Confining the equilibrium size of ¹A₁g in two electrons on six charges 2/3 (regular octahedron)

Two electrons move in the continuum around fixed point charges: X(1) and X(2) are the poles of a regular octahedron with every edge R, and X(3), X(4), X(5) and X(6) go round its equator. In atomic units Ĥ = h₁ + h₂ + 1/r₁₂ + C/R, with h = −∇²/2 − (2/3)/r_X(1) − (2/3)/r_X(2) − (2/3)/r_X(3) − (2/3)/r_X(4) − (2/3)/r_X(5) − (2/3)/r_X(6). Here C/R is the centres' exact repulsion, so C is 12·(4/9)/1 + 3·(4/9)/1.414 ≈ 6.276. The point group is Oh, with X(1) at (0, 0.71, 0)R and the others placed by symmetry. E(R) is the lowest level in ¹A₁g (totally symmetric). Where is its minimum, with the shape held fixed?

Bounds are rounded outwards (lower ones down, upper ones up), C is rounded down in the bound for small R, and each chord's constant term comes from its rounded slope. Gaps and percentages come from the printed numbers, and the gaps are rounded up.

At each size, h is replaced by certified lower bounds on its levels, and 1/r₁₂ by the smaller (Q r₁₂ Q)⁻¹ on a set Q of orbital pairs. That is Bazley's lower bound on E, and it also gives a ρ below the next level. A normalized ψ of K correlated Gaussians gives the upper bound λ, with residual r = (Ĥ − λ)ψ. For a shift c that makes Ĥ + c positive, (Ĥ − E)(Ĥ − ρ)/(Ĥ + c) ≥ 0. This weighted form of Temple's inequality puts E within the gap μ(ρ + c)/(ρ − λ) of λ, for a certified μ ≥ ⟨r|(Ĥ + c)⁻¹|r⟩, rounded up far enough to cover the rounding of λ. An uncertified scan with a small basis locates the well and guides the choice of sizes. At R = 3.18, where ρ = −0.134 and c = 1.617:

K | λ | weighted gap
8 | −0.50793 | 0.00111·1.483/0.37393 ≤ 0.00441
16 | −0.508280 | 0.000142·1.483/0.374280 ≤ 0.000563
32 | −0.5083289 | 1.29×10⁻⁵·1.483/0.3743289 ≤ 0.0000512
64 | −0.50833308 | 1.17×10⁻⁶·1.483/0.37433308 ≤ 0.00000464

The well's lowest upper bound is U = −0.50833308, at R = 3.18. Other sizes, each with its own c, can do with fewer Gaussians where they lie well above that:

R | Bazley | ρ | K | λ | weighted gap | best lower bound L | seconds
1.5 | −0.2099 | 0.949 | 8 | −0.18653 | 0.00104·3.465/1.13553 ≤ 0.00318 | −0.18971 | 11
2.75 | −0.5118 | 0.088 | 16 | −0.501106 | 0.000130·1.756/0.589106 ≤ 0.000388 | −0.501494 | 17
3.105 | −0.5164 | −0.014 | 64 | −0.50816143 | 1.17×10⁻⁶·1.615/0.49416143 ≤ 0.00000383 | −0.50816526 | 140
3.163 | −0.5176 | −0.129 | 64 | −0.50832514 | 1.23×10⁻⁶·1.497/0.37932514 ≤ 0.00000486 | −0.50833000 | 150
3.18 | −0.5173 | −0.134 | 64 | −0.50833308 | 1.17×10⁻⁶·1.483/0.37433308 ≤ 0.00000464 | −0.50833772 | 160
3.196 | −0.5172 | −0.138 | 64 | −0.50832475 | 1.27×10⁻⁶·1.469/0.37032475 ≤ 0.00000504 | −0.50832979 | 160
3.25 | −0.5167 | −0.141 | 64 | −0.50818976 | 1.14×10⁻⁶·1.478/0.36718976 ≤ 0.00000459 | −0.50819435 | 140
3.55 | −0.5119 | −0.187 | 32 | −0.5049958 | 1.48×10⁻⁵·1.396/0.3179958 ≤ 0.0000650 | −0.5050608 | 40
5.3 | −0.4605 | −0.297 | 8 | −0.4577 | 0.00159·1.449/0.1607 ≤ 0.0144 | −0.4605 | 11
11 | −0.3890 | −0.365 | 8 | −0.3868 | 0.00226·1.955/0.0218 ≤ 0.2027 | −0.3890 | 8.5
23 | −0.4141 | −0.403 | 8 | −0.41382 | 0.000271·2.465/0.01082 ≤ 0.06174 | −0.4141 | 16
50 | −0.4306 | −0.426 | 8 | −0.4243 | no bound | −0.4306 | 16

Scaling lengths by R turns R²Ĥ into a kinetic energy plus R times a fixed potential, so R²E is concave and lies above its chords. Between sizes a and b, R²(E − U) is therefore at least its own chord less |U|(R − a)(b − R). Give each size with L > U the reach w = R√((L − U)/|U|), rounded down. By Cauchy–Schwarz, E stays above U between two sizes whose reaches add up to more than the step between them:

R | L − U | w | w + next w, against the step
1.5 | 0.31862308 | 1.18 | 1.498 > 1.25
2.75 | 0.00683908 | 0.318 | 0.3744 > 0.355
3.105 | 0.00016782 | 0.0564 | 0.06418 > 0.058
3.163 | 0.00000308 | 0.00778 | —
3.18 | −0.00000464 | no reach | —
3.196 | 0.00000329 | 0.00813 | 0.06173 > 0.054
3.25 | 0.00013873 | 0.0536 | 0.3376 > 0.3
3.55 | 0.00327228 | 0.284 | 1.904 > 1.75
5.3 | 0.04783308 | 1.62 | 6.94 > 5.7
11 | 0.11933308 | 5.32 | 15.22 > 12
23 | 0.09423308 | 9.9 | 29.4 > 27
50 | 0.07773308 | 19.5 | —

For small R, uniting the centres and dropping the electrons' repulsion (1s², charge 4) gives E ≥ −16 + 6.2761/R, which is at least −0.31 up to R = 0.4. Its reach there is 0.249, and 1.429 > 1.1 joins it to R = 1.5. Over R ≤ 50, then, E is lowest between R = 3.163 and 3.196 (±0.52%), which proves a local minimum. The chords there, rounded down to R²E ≥ 5.12748116 − 3.22892941R and 5.15027979 − 3.23609879R, keep E above −0.5083386 and −0.5083382, so that minimum is in [−0.5083386, −0.50833308]. E is at least −0.3890 at R = 11 and down to −0.4243 or less at 50, so a barrier separates the well from the latter size. Scaling a trial function of kinetic energy T from its own size a gives E(R) ≤ T(a/R)² + (λ − T)(a/R). That is weakest between R = 11 and 23, where T = 0.4019 and 0.4436, and keeps E below −0.343 all the way. So the barrier is between 0.11933308 and 0.1653386 high. The minimum is between 0.06388863 and 0.0638942 below separated centres with one 1s electron on a charge 2/3 and one 1s electron on another charge 2/3 (−2/9 − 2/9 = −4/9), a depth known to ±0.0044%. Other ways of breaking up, or of changing shape, may lie lower. Bazley's bounds alone first exceed U at R = 1.5 and 5.3, going outwards.